Gap of a valence-bond solid of spins 2, 1 and 3

An infinite chain repeats the sites A, B, C, D, of spins 2, 1, 2, 3. H = Σhᵢ has P(3) on AB, 3P(3) on BC, P(3) + 3P(4) + 2P(5) on CD and P(3) + 2P(4) + 2P(5) on DA, where P(J) projects two neighbours on total spin J. Bound the bulk gap Δ.

All bounds are rounded outwards (lower ones down, upper ones up). The percentage width comes from the printed bounds, as does the percentage after “at least”, which is rounded down.

The ground state Ω has n = 1, 1, 3, 3 spin-½ singlets on AB, BC, CD, DA, which caps J at 2, 2, 2, 2, and is unique by the AKLT argument. With x = Sᵢ·Sᵢ₊₁:
AB: J = 1, 2, 3 has x = −3, −1, 2, so h = (x + 3)(x + 1)/15
BC: J = 1, 2, 3 has x = −3, −1, 2, so h = (x + 3)(x + 1)/5
CD: J = 1, 2, 3, 4, 5 has x = −8, −6, −3, 1, 6, so h = −(x + 8)(x + 6)(x² + 20x − 201)/3780
DA: J = 1, 2, 3, 4, 5 has x = −8, −6, −3, 1, 6, so h = (x + 8)(x + 6)(2x² − 29x + 147)/3780

Upper bounds. The single mode ΣuᵢSᵢᶻΩ is orthogonal to Ω. Sᵢᶻ raises a bond's total spin J by at most 1, so the bond costs K|uᵢ − uᵢ₊₁|², with K the product of the top J's probability, the mean squared matrix element and the first penalty. Correlations are ⟨SᵢᶻSⱼᶻ⟩ = (Sᵢ+1)(Sⱼ+1)/3 times −n/(n+2) for each bond between.
bond | J: probability | squared element | K | −n/(n+2)
AB | 1: 1/2, 2: 1/2 | 2 → 3: 14/45 | 7/45 | −1/3
BC | 1: 1/2, 2: 1/2 | 2 → 3: 14/45 | 7/15 | −1/3
CD | 1: 3/5, 2: 2/5 | 2 → 3: 6/5 | 12/25 | −3/5
DA | 1: 3/5, 2: 2/5 | 2 → 3: 6/5 | 12/25 | −3/5
For uᵢ = (−1)ⁱ a cell has energy 1424/225 and squared norm 268/9, so Δ ≤ 356/1675. Multiplying uᵢ by 2, 1, 1, 3 on A, B, C, D changes these to 1721/75 and 481/4, so Δ ≤ 0.191. Optimizing a plane wave that alters Ω's matrix-product tensors on 1, 2, 3 sites (24, 84, 362 parameters, 0.5 s) gives Δ ≤ 0.186, 0.160, 0.158 at a phase per cell of 0. On 2 sites, waves with Sᶻ = 0, 1, 2 give 0.160, 0.160, 0.502.

On three sites the penalized spins of the two bonds overlap by 6j symbols. The lowest sectors of h₁ + h₂ with several states in which both bonds can be penalized:
sites | total spin | bond spins | overlaps | least nonzero level
ABC | 2 | 3 × 3 | [[1/5]] | 25E² − 100E + 72 = 0, E = (10 − 2√7)/5
ABC | 3 | 3 × 3 | [[2/5]] | 25E² − 100E + 63 = 0, E = (10 − √37)/5
ABC | 4 | 3 × 3 | [[2/3]] | 3E² − 12E + 5 = 0, E = (6 − √21)/3
BCD | 2 | 3 × 3 | [[2/5]] | 25E² − 100E + 63 = 0, E = (10 − √37)/5
BCD | 3 | 3 × 3,4 | [[√2/2,1/√14]] | 7E³ − 49E² + 90E − 27 = 0, E = 0.3709
BCD | 4 | 3 × 3,4,5 | [[√22/6,√330/30,√5/15]] | 15E³ − 135E² + 356E − 291 = 0, E = 1.808
CDA | 1 | 3 × 3 | [[2/5]] | 3/5
CDA | 2 | 3,4 × 3,4 | [[7/10,√21/14], [√21/14,1/14]] | 2450E⁴ − 17150E³ + 39062E² − 31035E + 4320 = 0, E = 0.1748
CDA | 3 | 3,4,5 × 3,4,5 | [[19/60,√7/4,√77/42], [√7/4,41/140,√11/70], [√77/42,√11/70,1/210]] | 0.8068
DAB | 2 | 3 × 3 | [[2/5]] | 3/5
DAB | 3 | 3,4 × 3 | [[√2/2], [1/√14]] | 14E³ − 56E² + 61E − 12 = 0, E = 0.2509
DAB | 4 | 3,4,5 × 3 | [[√22/6], [√330/30], [√5/15]] | (E − 2)(18E² − 72E + 65) = 0, E = (12 − √14)/6
Over all sectors, listed or not, the nonzero levels are at least 0.4724 on ABC; 0.3709 on BCD; 0.1747 on CDA; 0.2508 on DAB. As H² ≥ Σ(hᵢ + hᵢ₊₁)² − Σhᵢ², and h² is at most its largest weight times h, H² ≥ γH holds with γ, set by CD, equal to 0.3709 + 0.1747 − 3, which is not positive.

Lower bounds. Let εₘ be the least nonzero level of m consecutive terms with open ends. Terms more than 1 apart commute, so their products are ≥ 0, and ‖h‖ ≤ 3. Squaring the block and adding its translates, as Knabe did, then gives Δ ≥ (mεₘ − 3)/(m − 1), which no length below makes positive. More flexibly, a semidefinite program makes Σᵢⱼhᵢhⱼ/(m − |i − j|) − γΣhᵢ/m + Y⊗1 − 1⊗Y ≥ 0 on the block, where Y acts on the excited states of m − 1 terms, within each total spin. Over all translates Y cancels and only distant products are missing, so H² ≥ γH and Δ ≥ γ.
m | largest matrix | εₘ ≥ | its total spin and sites | unknowns in Y | γ | seconds
2 | 5 | 0.1747 | 2, CDA | 8 | fails (≈ −0.67) | 0.06
3 | 13 | 0.1733 | 1, CDAB | 103 | 0.0611 | 0.4
4 | 63 | 0.1725 | 2, BCDAB | 1354 | 0.141 | 3
5 | 280 | 0.1726 | 0, CDABCD | – | not run | 0.6

What mattered at m = 4. Each version of that inequality is limited by a worst block state (uncertified), whose products at distance 0, 1, … add up to about the best γ, in units of its energy. With Y = 0 it has 7, 45, 36, 12% of its energy on successive terms, whereas Y forces equal shares, on average over where the block starts.
version | % of its energy in the leading parts of h | products by distance | γ
Y = 0 | CD(3): 44, DA(3): 35, AB(3): 12, BC(3): 7, the rest: 2 | 1.181, −1.446, 0.181, 0.002 | none
no products beyond distance 1 | CD(3): 33, DA(3): 31, AB(3): 23, BC(3): 10, the rest: 3 | 1.249, −1.379 | none
full | DA(3): 39, CD(3): 36, AB(3): 17, BC(3): 6, the rest: 2 | 1.137, −1.130, 0.131, 0.004 | 0.141

So 0.141 ≤ Δ ≤ 0.158, a width of 11% of the upper bound. The bound from the best explicit u above is too high by at least 20%.